A particle in a polyomino of 13 squares

· A B · ·
· C D E F
· G H I ·
J K L M ·

A to M are unit squares. Bound the lowest eigenvalue λ of the continuum −∇² in the lettered region, with ψ = 0 on its walls. Is the five-point finite-difference eigenvalue a bound here?

Bounds are rounded outwards (lower ones down, upper ones up). Gaps and percentages come from the printed bounds.

Enlarging the region lowers λ, so the enclosing 5×4 box gives λ ≥ π²(1/25 + 1/16) ≥ 1.011. Rounding it into a disc of the same area 13 also lowers it (Faber–Krahn), so λ ≥ 2.4048²π/13 ≥ 1.397. Along a wall-to-wall chord of length ℓ, the kinetic energy is at least π²/ℓ² per unit probability. Summed over the axis-parallel chords through a point, 1/ℓ² is 1/16 + 1/16 = 1/8 in C, D, K and L; 1/16 + 1/9 = 25/144 in E, G, H and M; 1/9 + 1/9 = 2/9 in I; 1/16 + 1/4 = 5/16 in A and B; 1/16 + 1 = 17/16 in F and J. So λ ≥ π²/8 ≥ 1.233.

The inscribed 3×3 rectangle CDEGHIKLM gives λ ≤ 2π²/9 ≤ 2.194. A better trial state mixes the normalized ground states of two rectangles, each extended by zero: u₁ on CDEGHIKLM (3×3, level 2.194) and u₂ on ABCDGHKL (2×4, level 3.085). Where they overlap, (∫uᵢuⱼ, ∫∇uᵢ·∇uⱼ) is (0.722, 1.24) for u₁u₂. These are rounded to the safe side, and ψ = 10u₁ + 3u₂ has ∫ψ² ≥ 152.32 and ∫|∇ψ|² ≤ 321.565, so λ ≤ 2.112.

Hersch's method gives each shared edge its own number p, and adds p∫ψ² over that edge to the energy on one side and −p∫ψ² on the other, which changes nothing in total. Each square then separates into intervals with these Robin coefficients at their ends (∞ at walls), and λ is at least the lowest square's level. The table gives each interval's two coefficients and its ground state, with rounded constants and coordinates measured within the square, and adds up the exact levels, each rounded down.

square | x ends: ground state | y ends: ground state | level ≥
A | (∞, −0.45): sin(1.22x) | (−0.87, ∞): sin(0.616(1−y)) | 1.479 + 0.380 = 1.859
B | (0.45, ∞): sin(1.81(1−x)) | (−1.44, ∞): sinh(1.20(1−y)) | 3.290 − 1.442 = 1.848
C | (∞, −0.49): sin(1.18x) | (−0.16, 0.87): cos(0.677y + 0.23) | 1.382 + 0.458 = 1.840
D | (0.49, 0.93): cos(1.11x − 0.42) | (−0.23, 1.44): sin(0.786(1−y) + 0.50) | 1.235 + 0.618 = 1.853
E | (−0.93, 2.85): sinh(0.671(1−x) + 0.24) | (−0.08, ∞): sin(1.52(1−y)) | −0.451 + 2.304 = 1.853
F | (−2.85, ∞): sinh(2.83(1−x)) | (∞, ∞): sin(πy) | −8.011 + 9.869 = 1.858
G | (∞, −0.54): sin(1.12x) | (0.48, 0.16): cos(0.766y − 0.56) | 1.259 + 0.586 = 1.845
H | (0.54, 0.57): cos(1.01x − 0.49) | (0.72, 0.23): cos(0.914y − 0.67) | 1.014 + 0.835 = 1.849
I | (−0.57, ∞): sin(1.09(1−x)) | (0.71, 0.08): cos(0.815y − 0.72) | 1.184 + 0.663 = 1.847
J | (∞, −2.85): sinh(2.83x) | (∞, ∞): sin(πy) | −8.011 + 9.869 = 1.858
K | (2.85, −0.53): sin(0.671x + 0.23) | (∞, −0.48): sin(1.19y) | 0.450 + 1.407 = 1.857
L | (0.53, 0.63): cos(1.03x − 0.48) | (∞, −0.72): sin(0.891y) | 1.054 + 0.794 = 1.848
M | (−0.63, ∞): sin(1.02(1−x)) | (∞, −0.71): sin(0.906y) | 1.031 + 0.821 = 1.852

Hence λ ≥ 1.840, set by C. Subdividing tightens this. Each row below uses the optimal p on its grid for the lower bound, and Rayleigh–Ritz with piecewise biquadratic functions for the upper one. Graded parts grow as 1:3:5:… from both ends.

parts per side | numbers p | functions | lower | upper | gap/upper | time
1 | 17 | 35 | 1.850 | 1.931 | 4.2% | 6 ms
2 equal | 86 | 173 | 1.876 | 1.919 | 2.2% | 20 ms
4 equal | 380 | 761 | 1.895 | 1.916 | 1.1% | 40 ms
8 equal | 1592 | 3185 | 1.9049 | 1.9138 | 0.47% | 0.1 s
8 graded | 1592 | 3185 | 1.9086 | 1.9131 | 0.24% | 0.2 s
16 graded | 6512 | 13025 | 1.9116 | 1.9129 | 0.068% | 0.8 s

The certificate's 1.840 closes 86% of the gap between Faber–Krahn's 1.397 and the upper bound 1.9129.

On a box, the five-point Laplacian always underestimates λ. On this region it gives, in floating point:

spacing | inner points | eigenvalue | verdict
1/2 | 35 | 1.9263 | too high
1/3 | 91 | 1.9280 | too high
1/4 | 173 | 1.9259 | too high
1/6 | 415 | 1.9222 | too high
1/8 | 761 | 1.9198 | too high
1/12 | 1765 | 1.9173 | too high
1/16 | 3185 | 1.9161 | too high
1/24 | 7273 | 1.9148 | too high

So it is not a lower bound here.